Contact wells on a network of wires

(a) A network has the vertices A, B, C, wires of lengths AB = 2, AC = 2 and BC = 1, and two infinite leads at A and one infinite lead at B. A continuous ψ on it has the energy ∫ψ′² − Σgᵢψ(i)², with g = (3, 3/2, 1/2) at the vertices. Enclose the lowest energy E₀.
(b) As in (a), with g = (3, 3/2, 2).
(c) As in (a), with g = (3, 3/2, 3).

Bounds are rounded outwards (lower ones down, upper ones up). Gaps and percentages come from the rounded numbers as printed.

(a) At fixed values v on the wells, the least ∫(ψ′² + κ²ψ²) is κv·Mv. A stretch of length L adds coth κL to M's diagonal at both ends and −1/sinh κL between them, and a half-line adds 1. So E₀ ≥ −κ² exactly when κM − diag g ≥ 0, and as no off-diagonal entry is positive it is enough that κ(Mv)ᵢ ≥ gᵢvᵢ for one positive v. Rational e^κ makes M rational.

κ = ln(7/3) gives (coth, 1/sinh) = (29/20, 21/20) for L = 1 and (1241/1160, 441/1160) for L = 2. With v = (3, 2, 2),
  (6321/580) ln(7/3) ≥ 9, as (Mv)₁ = 7203/580 − 441/580 − 441/580 = 6321/580
  (4407/1160) ln(7/3) ≥ 3, as (Mv)₂ = −1323/1160 + 4083/580 − 21/10 = 4407/1160
  (2087/1160) ln(7/3) ≥ 1, as (Mv)₃ = −1323/1160 − 21/10 + 2923/580 = 2087/1160
so E₀ ≥ −ln²(7/3) > −0.7180.

κ = ln(9/4) gives (coth, 1/sinh) = (97/65, 72/65) for L = 1 and (6817/6305, 2592/6305) for L = 2. Then v = (15, 9, 8) has Mv = (26892/485, 108027/6305, 28072/6305), and κv·Mv = (80676/97 + 972243/6305 + 224576/6305) ln(9/4) < 675 + 243/2 + 32 = Σgv². So E₀ ≤ −ln²(9/4) < −0.6576.

So −0.7180 ≤ E₀ ≤ −0.6576, a gap of 9.2% of |E₀|. Numerically (uncertified) E₀ ≈ −0.65791. On the same scale the lower bound misses it by 9.1%, and the upper by 0.047%.

(b) κ = ln 4 gives (coth, 1/sinh) = (17/15, 8/15) for L = 1 and (257/255, 32/255) for L = 2. With v = (1, 1, 1),
  (64/17) ln 4 ≥ 3, as (Mv)₁ = 1024/255 − 32/255 − 32/255 = 64/17
  (211/85) ln 4 ≥ 3/2, as (Mv)₂ = −32/255 + 267/85 − 8/15 = 211/85
  (126/85) ln 4 ≥ 2, as (Mv)₃ = −32/255 − 8/15 + 182/85 = 126/85
so E₀ ≥ −ln²4 > −1.922.

κ = ln 3 gives (coth, 1/sinh) = (5/4, 3/4) for L = 1 and (41/40, 9/40) for L = 2. With v = (2, 3, 6),
  (243/40) ln 3 ≥ 6, as (Mv)₁ = 81/10 − 27/40 − 27/20 = 243/40
  (39/8) ln 3 ≥ 9/2, as (Mv)₂ = −9/20 + 393/40 − 9/2 = 39/8
  (219/20) ln 3 ≥ 12, as (Mv)₃ = −9/20 − 9/4 + 273/20 = 219/20
so E₀ ≥ −ln²3 > −1.207.

κ = ln(11/4) gives (coth, 1/sinh) = (137/105, 88/105) for L = 1 and (14897/14385, 3872/14385) for L = 2. Then v = (1, 1, 2) has Mv = (46948/14385, 6689/4795, 51404/14385), and κv·Mv = (46948/14385 + 6689/4795 + 102808/14385) ln(11/4) < 3 + 3/2 + 8 = Σgv². So E₀ ≤ −ln²(11/4) < −1.023.

So −1.207 ≤ E₀ ≤ −1.023, a gap of 16% of |E₀|. Numerically (uncertified) E₀ ≈ −1.1339. On the same scale the lower bounds −1.922 and −1.207 miss it by 70% and 6.4%, and the upper by 9.8%.

(c) κ = ln 7 gives (coth, 1/sinh) = (25/24, 7/24) for L = 1 and (1201/1200, 49/1200) for L = 2. With v = (1, 1, 1),
  (98/25) ln 7 ≥ 3, as (Mv)₁ = 2401/600 − 49/1200 − 49/1200 = 98/25
  (271/100) ln 7 ≥ 3/2, as (Mv)₂ = −49/1200 + 1217/400 − 7/24 = 271/100
  (171/100) ln 7 ≥ 3, as (Mv)₃ = −49/1200 − 7/24 + 817/400 = 171/100
so E₀ ≥ −ln²7 > −3.7866.

κ = ln(9/2) gives (coth, 1/sinh) = (85/77, 36/77) for L = 1 and (6577/6545, 648/6545) for L = 2. With v = (2, 7, 31),
  (27864/6545) ln(9/2) ≥ 6, as (Mv)₁ = 52488/6545 − 648/935 − 20088/6545 = 27864/6545
  (46273/6545) ln(9/2) ≥ 21/2, as (Mv)₂ = −1296/6545 + 20347/935 − 1116/77 = 46273/6545
  (57878/935) ln(9/2) ≥ 93, as (Mv)₃ = −1296/6545 − 36/11 + 427862/6545 = 57878/935
so E₀ ≥ −ln²(9/2) > −2.2623.

κ = ln 4 gives (coth, 1/sinh) = (17/15, 8/15) for L = 1 and (257/255, 32/255) for L = 2. Then v = (0, 0, 1) has Mv = (−32/255, −8/15, 182/85), and κv·Mv = (182/85) ln 4 < 3 = Σgv². So E₀ ≤ −ln²4 < −1.9218.

So −2.2623 ≤ E₀ ≤ −1.9218, a gap of 15% of |E₀|. Numerically (uncertified) E₀ ≈ −2.25480. On the same scale the lower bounds −3.7866 and −2.2623 miss it by 68% and 0.33%, and the upper by 15%.